Sum-rule bounds on the π polarizability of cyclopentadienone

Cyclopentadienone, C₅H₄O, is the planar ring C(O)–CH–CH–CH–CH, numbered 1 to 5 in that order, with O6 on C1. The ring atoms lie on a circle in the yz plane, with z pointing from its centre to C1 and numbers increasing from +z towards +y, and outside bonds are radial. Its bonds, and their symmetric copies, are C1–C2 = 1.51, C2–C3 = 1.35, C3–C4 = 1.49, C1–O6 = 1.21 and C–H = 1.09 Å. Ĥ is the Coulomb Hamiltonian of 6 π electrons (36 more are frozen) in 6 orbitals: π₁² π₂² π₃² of Hartree–Fock (RHF) in cc-pVDZ, and the 3 virtual π combinations closest to the STO-3G space. Its rounded integrals define a finite-basis problem, not the continuum one. Energies are in Eh, with totals counted from E(RHF) = −266.500 Eh. The Fock levels are π₁ −0.562 (37% on O6), π₂ −0.447 (28% on O6), π₃ −0.338 (33% each on C2 and C5), π₄ 0.112 (20% each on C1 and O6), π₅ 0.342 (33% each on C3 and C4) and π₆ 0.367 (43% on C1). Percentages are uncertified weights of orbitals on atoms and, below, of vectors in excitations i → a of the RHF determinant (only the largest are listed).

ψ is the lowest of 95 ¹A₁ states (in C₂v). An excited state n, at ω above it, has strength s = |⟨n|Z|ψ⟩|², where Z sums the electrons' coordinates. Bound α_zz = 2Σs/ω, and likewise α_yy, in atomic units, from the sums m_k = Σsωᵏ, which are expectation values in ψ, and a sharp floor under ω. Bounds are rounded outwards. Widths are taken from the printed bounds; other table entries, intermediate steps and diagnostics use unrounded values.

Z takes ψ into 94 excited ¹A₁ states, as 59% π₂ → π₄, 25% π₃ → π₅ and 4.6% π₁ → π₆. The lowest (28% π₃² → π₄²) has ω ≥ Δ = 0.318. Both ψ and Δ come from an untimed diagonalization, and are then verified. The sums are m₀ = 5.56251, m₁ = 2.57799, m₂ = 1.23090 and m₃ = 0.613362. Putting every ω at Δ gives Unsöld's α_zz ≤ 2m₀/Δ = 11.125/0.318 ≈ 35.0. The mean is a₁ = m₁/m₀ = 0.46346, so by convexity α_zz ≥ 11.125/0.46346 ≈ 24.00. With the variance b₁² = m₂/m₀ − a₁² ≈ 0.00649, the worst case is a 2×2 matrix with elements a₁, b₁ and a* that has one level at Δ. That needs a* = 0.318 + 0.00649/(0.46346 − 0.318) ≈ 0.3626, so α_zz ≤ 11.125/(0.46346 − 0.00649/0.3626) ≈ 24.97. From m₃ the true element is a₂ ≈ 0.7245, and 11.125/(0.46346 − 0.00649/0.7245) ≈ 24.47 is a lower bound again. In general the sums through m_2k fix k Lanczos steps, and α_zz = 2m₀/(a₁ − b₁²/(a₂ − b₂²/…)). As the derivatives of 1/ω alternate in sign, this is too low when cut off after a_k (Gauss), and too high when closed by the a* that puts a pole at Δ (Radau):
k | a_k | b_k | a* | α_zz ≥ | ≤ | width/middle
1 | 0.4635 | 0.08057 | 0.3626 | 24.00 | 24.97 | 4.0%
2 | 0.7245 | 0.2814 | 0.5368 | 24.47 | 24.61 | 0.57%
3 | 0.9420 | 0.3536 | 0.6266 | 24.541 | 24.562 | 0.086%
4 | 1.022 | 0.4268 | 0.7789 | 24.5519 | 24.5561 | 0.017%

The 4 steps take 0.5 ms. At k = 2, Gauss puts the rounded strengths 5.148 at 0.441 and 0.414 at 0.747, and Radau 0.576 at 0.318, 4.880 at 0.470 and 0.106 at 0.936. The uncertified spectrum's main lines are 0.788 at 0.394 (26% π₁ → π₄), 1.45 at 0.424 (41% π₂ → π₄) and 2.69 at 0.477 (57% π₃ → π₅). Radau's pole at Δ gives 15% of its bound, but the real level only 3.8% of α_zz. The upper side has 38% of the unrounded slack. The oscillator strengths sum to 2m₁ = 5.16, against 6 active electrons.

Y takes ψ into 80 excited ¹B₂ states, as 68% π₃ → π₆, 14% π₃ → π₄ and 4.6% π₂ → π₅. The lowest (78% π₃ → π₄) has ω ≥ Δ = 0.248. Here m₀ = 1.412, so α_yy ≤ 2.824/0.248 ≈ 11.4, and then:
k | a_k | b_k | a* | α_yy ≥ | ≤ | width/middle
1 | 0.5059 | 0.1016 | 0.2880 | 5.58 | 6.01 | 7.4%
2 | 0.5277 | 0.3191 | 0.6729 | 5.806 | 5.902 | 1.6%
3 | 0.9978 | 0.4300 | 0.8170 | 5.862 | 5.885 | 0.39%
4 | 1.202 | 0.4702 | 0.8215 | 5.8760 | 5.8813 | 0.090%

By each table's last row, the difference α_zz − α_yy lies in [18.6706, 18.6801], and its sign is settled at k = 1. At a frequency ν < 0.318, 2/ω becomes 1/(ω − ν) + 1/(ω + ν). At k = 4, the ν² coefficient of α_zz lies in [126.07, 126.60], and α_zz(ν) in:
ν | k = 1 | k = 2 | k = 4
0.095 | [25.0, 26.4] | [25.63, 25.85] | [25.748, 25.760]
0.19 | [28.8, 32.3] | [29.89, 30.67] | [30.229, 30.312]
0.29 | [39.4, 73.7] | [42.5, 55.3] | [44.6, 48.4]